An electron in a layer with image forces and an electric field: Temple and Lehmann bounds

In effective atomic units, H = −½ d²/dz² − 0.25/z + 0.02z acts in the 1D continuum region 0 < z < 6, with ψ = 0 on both walls. The 1/z term is the attraction to an image charge. The electric force is 0.02, towards the left wall. Enclose E, the lowest level.

Bounds, including intermediate ones, are rounded outwards (lower ones down, upper ones up). Gaps and percentages come from the printed numbers.

If E < ρ ≤ E₂, the second level, then (H − E)(H − ρ) ≥ 0. That gives Temple's E ≥ ⟨H⟩ − variance/(ρ − ⟨H⟩) whenever ⟨H⟩ < ρ. The term 0.02z is at least 0. Removing the wall at z = 6 lowers every level, to the Coulomb level n = 2, so E₂ ≥ −0.25²/(2·2²) ≥ −0.007813. A share 0.24 of the kinetic energy holds −0.25/z above its level n = 1, −0.03125/0.24. The other 0.76 sees the empty cavity, whose second level exceeds 0.5483, so E₂ ≥ 0.76·0.5483 − 0.03125/0.24 ≥ 0.2864. The tangent 0.25/z ≤ (3/32)/z² + 1/6 turns the empty cavity's Bessel order 1/2 into 1/4. That function's second positive zero exceeds 5.906, so E₂ ≥ 5.906²/72 − 1/6 ≥ 0.3177. Rounding down, take ρ = 0.31.

Put z = 6x and write ψ = f(x). On 0 < x < 1,
  Hf = [−25x f″ − (75 − 216x²)f]/(1800x).
The measure is dx, and f needs f(0) = 0 and f(1) = 0. The first three basis functions are
  f₁ = x − x²,  Hf₁ = −1/72 + (1/24)x + (3/25)x² − (3/25)x³
  f₂ = x² − x³,  Hf₂ = −1/36 + (1/24)x + (1/24)x² + (3/25)x³ − (3/25)x⁴
  f₃ = x³ − x⁴,  Hf₃ = −(1/12)x + (1/8)x² + (1/24)x³ + (3/25)x⁴ − (3/25)x⁵
i, j | ⟨fᵢ, fⱼ⟩ | ⟨fᵢ, Hfⱼ⟩ | ⟨Hfᵢ, Hfⱼ⟩
1, 1 | 1/30 | 341/108000 | 62627/113400000
1, 2 | 1/60 | 391/189000 | 58561/90720000
2, 2 | 1/105 | 283/151200 | 14089/15120000
1, 3 | 1/105 | 71/50400 | 493/840000
2, 3 | 1/168 | 37/25200 | 138473/151200000
3, 3 | 1/252 | 643/504000 | 219173/207900000

Alone, f₁ has ⟨H⟩ = 341/3600 ≈ 0.0947 and variance 0.007596. Subtracting 0.007596/0.2153 ≈ 0.0353 gives E ≥ 0.0594.
The 2×2 secular equation 2520000ε² − 1492400ε + 103501 = 0 has roots 0.080218 and 0.51201 (rounded up), so E ≤ 0.080218. Lehmann's vector, which maximizes the Temple bound, is near
  f = 5f₁ − 3f₂ = 5x − 8x² + 3x³,
  Hf = 1/72 + (1/12)x + (19/40)x² − (24/25)x³ + (9/25)x⁴,
with ⟨H⟩ = 2549/31680 ≈ 0.080461 and variance 2.736e-4. Subtracting 2.736e-4/0.2295 ≈ 0.001192 gives E ≥ 0.07926.
The 3×3 secular equation ε³ − 1.88139ε² + 0.789600ε − 0.0517022 ≈ 0 has roots 0.080125, 0.49337 and 1.3079 (rounded up), so E ≤ 0.080125. Lehmann's vector is near
  f = 10f₁ − 7f₂ + f₃ = 10x − 17x² + 8x³ − x⁴,
  Hf = 1/18 + (1/24)x + (31/30)x² − (1199/600)x³ + (24/25)x⁴ − (3/25)x⁵,
with ⟨H⟩ ≈ 0.080315 and variance 1.945e-4. Subtracting 1.945e-4/0.2297 ≈ 0.000847 gives E ≥ 0.079468.

More polynomials close the gap, which is given relative to Δ = E₂ − E ≈ 0.396:
functions | Ritz upper | Temple with Ritz's vector | Lehmann lower | gap/Δ | seconds
1 | 0.095 | 0.059 | 0.059 | 0.091 | 0.001
2 | 0.08022 | 0.07838 | 0.07935 | 0.0022 | 0.002
3 | 0.08013 | 0.07895 | 0.07951 | 0.0016 | 0.003
4 | 0.080071 | 0.079967 | 0.080016 | 1.4e-4 | 0.004
6 | 0.080067258 | 0.080067144 | 0.080067207 | 1.3e-7 | 0.007
8 | 0.0800672567672 | 0.0800672567590 | 0.0800672567641 | 7.8e-12 | 0.01

The lower bound that each floor gives, with three functions (the last is min Hψ/ψ for a polynomial with one node):
floor | ρ | Lehmann
free atom | −0.007813 | no bound
shared kinetic energy | 0.2864 | 0.079403
inverse-square tangent | 0.3177 | 0.079544
local energy | 0.476 | 0.080060
At ρ = 0.31, raising the lower bound from 0.07951 to 0.0800672567641 closes 90% of the 3-function gap.

The lowest level of H + gz is concave in g, with slope ⟨z⟩. Local-energy bounds put it above 0.0826414 at g = 0.001, above 0.0774871 at g = −0.001 and below 0.0800673 at g = 0. The two chords give 2.5741 ≤ ⟨z⟩ ≤ 2.5802.